Certifying the spin gap of a C₁₂H₁₂ anion with one heptagon in the Hubbard model

The neutral parent is C₁₂H₁₂, with the SMILES [CH2]C1=CC(=CC=C)C=C([CH2])C=C1. Its 12 carbons, numbered in that order, have one π orbital each, and the 12 bonds are 1–2–…–7, 8–9–10, 11–12, 2–12, 4–8 and 9–11. The Hamiltonian is H = −t Σ hᵢⱼ + U Σ nᵢ↑nᵢ↓, where hᵢⱼ = Σσ (c†ᵢσ cⱼσ + h.c.) hops along a bond. Here t = 1 and U = 2, so energies are in units of t.

For 13 π electrons in this finite lattice model, E(S) is the lowest energy with total spin S. Which spin lies lowest, and by how much?

Bounds are rounded outwards (lower ones down, upper ones up). Gaps and percentages come from the rounded numbers.

The Hückel levels are −2.237, −1.695, −1.618, −1.146, −0.468, 0 (twice), 0.618, 0.934, 1.490, 2 and 2.121, so 13 free electrons leave an open shell, with three in the two orbitals at 0. That level is spanned by |1⟩ − |3⟩ + |5⟩ − |7⟩ and |1⟩ − |3⟩ + |8⟩ − |10⟩. The table has the first four of the six possible spins.

S | multiplets | free electrons | E(S) ≤ (Lanczos vector)
1/2 | 339,768 | −14.33 | −8.253
3/2 | 283,140 | −13.71 | −7.949
5/2 | 94,380 | −12.31 | −7.100
7/2 | 13,728 | −9.67 | −5.307

The trial states suggest Δ = E(3/2) − E(1/2) ≈ 0.304, but a positive lower bound on Δ needs a lower bound on E(3/2) above −8.253. We minimize ⟨H⟩ over moments for which ⟨A†B⟩ is a positive semidefinite matrix, and verify the dual solution in interval arithmetic. The sector enters as ⟨A†Z⟩ = 0 for Z = Σnᵢ − 13 and the total Sᶻ − S and S⁺, which annihilate a multiplet's top state. Moments are averaged over the symmetry (1↔10, 2↔9, 3↔8, 11↔12). Rung 0 draws A and B from 1, cᵢσ, nᵢ, nᵢ↑nᵢ↓, cᵢ↑cᵢ↓ and the spins Sᵢ, and each later rung adds a family, all together with adjoints, spin-rotated images and i ↔ j.

rung | added | moments | seconds | E(1/2) ≥ | E(3/2) ≥ | Δ ≥ | Δ ≤
0 | – | 506 and 506 | 0.9 | −12.325 | −11.709 | −3.456 | 4.376
1 | nᵢ↓cᵢ↑ on the 12 atoms | 726 and 726 | 1.2 | −9.023 | −8.567 | −0.314 | 1.074
2 | Sᶻᵢcⱼ↑ + S⁻ᵢcⱼ↓ on the 12 bonds | 1523 and 1523 | 6.8 | −8.641 | −8.246 | 0.007 | 0.692
3 | Sᶻᵢcₖ↑ + S⁻ᵢcₖ↓ on the 15 pairs i, k two bonds apart | 3248 and 3248 | 44 | −8.500 | −8.167 | 0.086 | 0.551
4 | c†ᵢσ cⱼσ′ and cᵢσ cⱼσ′ on the 12 bonds | 4278 and 4278 | 84 | −8.494 | −8.159 | 0.094 | 0.545

Rung 2 is the first to prove Δ > 0, and the last bracket is 148% as wide as the expected gap. For the other spins, rung 1 without the condition on S⁺ gives E(S) ≥ −7.535 for all S ≥ 5/2. So the ground state is a doublet, and these bounds put every other spin at least 0.094 higher. The differences of each rung's two lower bounds, 0.456, 0.395, 0.333 and 0.335 from rung 1 on, are only estimates. At rung 2, a rotation-invariant mixture with only ⟨S²⟩ ≥ 15/4 has 774 moments and gives E(3/2) ≥ −8.693, a loss of 0.447. Keeping Sᶻ = 3/2 but dropping the condition on S⁺ gives −8.246, with no loss at these digits.

Some uncertified moments at rung 4, beside the symmetry-averaged trial states', are:

moment | S = 1/2, optimum | S = 1/2, trial | S = 3/2, optimum | S = 3/2, trial
⟨Sᶻ₁⟩ | 0.102 | 0.041 | 0.273 | 0.280
⟨Sᶻ₂⟩ | −0.011 | −0.010 | −0.007 | −0.029
⟨Sᶻ₃⟩ | 0.082 | 0.042 | 0.219 | 0.256
⟨Sᶻ₄⟩ | −0.010 | −0.020 | −0.017 | −0.073
⟨Sᶻ₅⟩ | 0.070 | 0.211 | 0.164 | 0.197
⟨Sᶻ₆⟩ | −0.014 | −0.063 | −0.027 | −0.064
⟨Sᶻ₇⟩ | 0.086 | 0.230 | 0.200 | 0.193
⟨Sᶻ₁₁⟩ | 0.011 | −0.001 | 0.104 | 0.116
⟨h₁₂⟩ | 1.276 | 1.348 | 1.110 | 1.148
⟨h₂₃⟩ | 1.002 | 0.982 | 0.953 | 0.899
⟨h₂,₁₂⟩ | 0.846 | 0.797 | 1.009 | 1.047
⟨h₃₄⟩ | 1.035 | 1.083 | 1.006 | 1.027
⟨h₄₅⟩ | 1.047 | 0.944 | 1.031 | 1.054
⟨h₅₆⟩ | 1.129 | 1.140 | 1.133 | 1.074
⟨h₆₇⟩ | 1.405 | 1.398 | 1.354 | 1.460
⟨h₁₁,₁₂⟩ | 1.467 | 1.532 | 1.170 | 1.122
electrons per orbital at −1.146 | 1.944 | 1.929 | 1.932 | 1.927
electrons per orbital at −0.468 | 1.876 | 1.876 | 1.804 | 1.897
electrons per orbital at 0.000 | 1.359 | 1.431 | 1.063 | 1.011
electrons per orbital at 0.618 | 0.262 | 0.158 | 0.814 | 0.997
electrons per orbital at 0.934 | 0.137 | 0.135 | 0.263 | 0.118

For other values of U the first rungs give these lower bounds on Δ.

U | E(1/2) ≤ | E(3/2) ≤ | difference | rung 1 | rung 2
1 | −11.059 | −10.636 | 0.423 | 0.205 | 0.317
4 | −3.786 | −3.588 | 0.198 | −1.080 | −0.444
8 | 2.562 | 2.693 | 0.131 | −1.689 | −0.790
16 | 12.107 | 12.188 | 0.081 | −1.874 | −0.886